Random isotopes in a harmonic zincblende lattice: the zero-point energy

Atoms of mass 1 on the infinite zincblende lattice (the diamond net, with A and B sites alternating) have one displacement x each. An A site (1/2 of all) has 4 neighbours, and a B site has 4 neighbours. A bond costs ½K(x_i − x_j)², with K = 1, and each site has a tether x². Independently, with probability 1/2, each B atom has its mass multiplied by 4.
Bound the quantum ground-state energy per atom, e, with ħ = 1.

Bounds and ranges, including those in percent, are rounded outwards (lower ends down, upper ends up). Gaps and other percentages come from the printed bounds.

Let ξ = 1 or 1/4 be the factor on a B atom's inverse mass, so that ξ_k = ⟨ξᵏ⟩ = 5/8, 17/32, 65/128, 257/512. With D the force-constant matrix in mass-weighted coordinates, e = ½ tr √D per atom. This is 1.206529 to 1.206530 if every ξ = 1, and 0.906433 to 0.906434 if every ξ = 1/4. It is jointly concave in the ξ's and, as a trace norm, jointly convex in their square roots. By Jensen's inequality, the uniform crystal with ξ = 5/8 gives e ≤ 1.0805, and that with ξ = 9/16 = ⟨√ξ⟩² gives e ≥ 1.0560. With Φ the force constants, D has the spectrum of D′ = √Φ M⁻¹ √Φ, which is linear in the ξ's. Raising one ξ lowers D′^(−1/2), and with it the slope of e in any other, so e is also concave in the probability. Two pure domains thus give e ≥ 1/2 × 1.206529 + 1/2 × 0.906433 ≥ 1.0564.

At most μ₀ = 1 mode per atom can have ω > 0. The moments μ_k = tr Dᵏ per atom are sums over closed walks on the atoms. Staying has the weight 6/m on A and 6/m on B, and stepping along a bond −K/m. Using one B atom j times brings a factor ξ_j:
μ₁ = 3 + 3ξ₁ = 39/8
μ₂ = 18 + 4ξ₁ + 18ξ₂ = 481/16
μ₃ = 108 + 36ξ₁ + 36ξ₂ + 108ξ₃ = 6543/32
μ₄ = 648 + 288ξ₁ + 304ξ₂ + 12ξ₁² + 288ξ₃ + 648ξ₄ = 93805/64

Now 2e sums ω over the modes, and μ_k sums ω²ᵏ. By Hölder's inequality, e ≤ ½√(μ₀μ₁) ≤ 1.1040 and e ≥ ½√(μ₁³/μ₂) ≥ 0.9815. Polynomials that are nonnegative for ω ≥ 0 and have no odd power beyond ω, summed over the modes, do better:
(ω − 1.5)²(ω − 2.5)²(ω² + 8ω + 19.75) = ω⁶ − 20.75ω⁴ + 238.1875ω² − 480ω + 277.734375 ≥ 0, so 960e ≤ 277.734375μ₀ + 238.1875μ₁ − 20.75μ₂ + μ₃, or e ≤ 1.0621.
ω(ω − 2)²(ω − 3)²(31ω³ + 310ω² + 1111ω + 1500) = 31ω⁸ − 842ω⁶ + 8623ω⁴ − 50004ω² + 54000ω ≥ 0, so 108000e ≥ 50004μ₁ − 8623μ₂ + 842μ₃ − 31μ₄, or e ≥ 1.0302.

Such polynomials with n double roots need the moments up to μ_2n, and the best roots are Gauss nodes. The moments are exact, from an expansion in the fluctuations of ξ with the listed number of terms.
n | μ_2n/μ_(2n−1) | terms | e ≥ | e ≤ | gap/upper bound | seconds from n − 1 to n
2 | 7.17 | 152 | 1.0355 | 1.0610 | 2.4% | 0.002
3 | 7.64 | 747 | 1.0522 | 1.0569 | 0.44% | 0.004
4 | 7.95 | 2859 | 1.05595 | 1.05654 | 0.056% | 0.008
5 | 8.17 | 11514 | 1.056386 | 1.056505 | 0.011% | 0.02
6 | 8.34 | 41272 | 1.056455 | 1.056497 | 0.0040% | 0.09
8 | 8.56 | 556496 | 1.056492 | 1.056494 | 0.00019% | 1
In all, 1.056492 ≤ e ≤ 1.056494.

The random mixture lies 0.0009% to 0.0013% above two pure domains, so zero-point motion strictly favours demixing. At other probabilities, with n = 8:
probability | μ₁ | μ₂ | e ≥ | e ≤ | excess over domains
0.1 | 5.775 | 38.0125 | 1.176523 | 1.176525 | 0.0002% to 0.0005%
0.25 | 5.4375 | 35.03125 | 1.131512 | 1.131515 | 0.0005% to 0.0009%
0.75 | 4.3125 | 25.09375 | 0.981465 | 0.981467 | 0.0007% to 0.0011%
0.9 | 3.975 | 22.1125 | 0.936446 | 0.936448 | 0.0002% to 0.0006%